11 repelling beads joined by 12 springs

Classical beads a to k move in a plane. Each of the springs ab, bc, bg, bk, cd, ch, de, ef, fg, gh, hi, hj has the energy r²/2, and each of the 55 pairs of beads adds −ln r, r being their distance. Springs can cross. Enclose the lowest energy E₀.

Bounds are rounded outwards (lower ones down, upper ones up), the best c down, and energies in other dimensions up. Unless stated otherwise, gaps come from the printed bounds.

For any w > 0, −ln r ≥ m(w) − wr²/2 with m = (1 + ln w)/2, and equality at w = 1/r². Giving each pair a weight w leaves Σ m(w) plus a quadratic form in the positions, with the matrix Ω = L − L(w), where L is the springs' graph Laplacian and L(w) that of the weights. So Ω ⪰ 0 proves E₀ ≥ Σ m(w).

Equal weights. The degrees are 1, 4, 3, 2, 2, 2, 3, 4, 1, 1, 1, and det(λ − L) = λ(λ − 1)²(λ − 2)(λ² − 5λ + 2)(λ² − 5λ + 5)(λ³ − 10λ² + 26λ − 11). Its lowest nonzero root, 0.4384, must cover the eigenvalue 11w of L(w), so w = 0.03985 (rounded down) and E₀ ≥ −61.13.

Paths. There are 12, 19, 16, 8 pairs at graph distances D = 1, 2, 3, 4. Try w = c/D². By Cauchy–Schwarz a pair's r² is at most D times the sum of r² along a shortest path, so it loads each spring there by c/D, shared equally among such paths. The loads, divided by c, are
bc bg ch gh: 1 + 4/2 + (31/6)/3 + 3/4 = 5.4722
cd fg: 1 + 3/2 + 6/3 + 2/4 = 5
ab bk hi hj: 1 + 3/2 + 3/3 + 3/4 = 4.25
de ef: 1 + 2/2 + (5/3)/3 + 2/4 = 3.0556
Loads up to 1 keep Ω ⪰ 0, so c ≈ 0.1827. The unrounded c gives m ≈ −0.3498, −1.0430, −1.4485, −1.7361 and E₀ ≥ −61.08. Testing Ω directly allows c = 0.2548, for −51.94.

Free weights. E is convex in the Gram matrix of the beads, so its minimum in 10 dimensions is easy to find, and its unrounded distances give the best w, here rounded down.
pairs | D | r | w | m | r in 2D
ab bk hi hj | 1 | 2.014 | 0.246 | −0.2012 | 2.00–2.02
bc bg ch gh | 1 | 2.377 | 0.176 | −0.3686 | 1.81–2.82
cd fg | 1 | 2.346 | 0.181 | −0.3546 | 2.40
de ef | 1 | 1.607 | 0.387 | 0.0253 | 1.53
ac ag ci cj ck gi gj gk | 2 | 4.181 | 0.0572 | −0.9306 | 3.62–4.76
ak ij | 2 | 2.037 | 0.24 | −0.2136 | 1.93
bd bf dh fh | 2 | 4.098 | 0.0595 | −0.9109 | 3.73–4.61
bh | 2 | 3.885 | 0.0662 | −0.8575 | 3.90
ce eg | 2 | 3.580 | 0.078 | −0.7755 | 3.65
cg | 2 | 1.613 | 0.384 | 0.0214 | 1.20
df | 2 | 2.221 | 0.202 | −0.2997 | 1.87
ad af di dj dk fi fj fk | 3 | 5.709 | 0.0306 | −1.2434 | 4.77–6.59
ah bi bj hk | 3 | 5.559 | 0.0323 | −1.2163 | 5.20–5.92
be eh | 3 | 4.989 | 0.0401 | −1.1082 | 5.19
cf dg | 3 | 3.014 | 0.11 | −0.6036 | 2.83
ae ei ej ek | 4 | 6.532 | 0.0234 | −1.3775 | 6.31–7.18
ai aj ik jk | 4 | 7.060 | 0.02 | −1.4560 | 5.92–7.95
Ω has the diagonal 0.243, 2.866, 1.666, 0.879, 0.896, 0.879, 1.666, 2.866, 0.243, 0.243, 0.243, and exact elimination finds only the positive pivots 0.243, 0.524, 0.855, 0.357, 0.139, 0.02, 0.01, 0.04, 0.002, 0.0008. So E₀ ≥ −46.72. Weights of 14 digits (<0.01 s) give −46.66, and with the best of 150 descents in 2D,
−46.66 ≤ E₀ ≤ −45.97.

Relative to the spring energy, which the virial theorem fixes at 27.5, the gap is 55% with equal weights, 55% with paths, 22% with the best c and 2.5% with free weights. The relaxed optimum spans 5 dimensions (numerically), with Σx² = 55.3, 40.5, 3.77, 2.08, 2.08 along its principal axes. The trial has Σx² = 59.2, 47.3. Of the gap, from unrounded values, 2.0% is the quadratic form Ω, and the tangents lose 98.0%, led by the rows of bc (27.8%), ac (17.0%) and ad (16.7%). The best energies found in 1D (−33.74) and in 3D (−46.62) obey the same bound.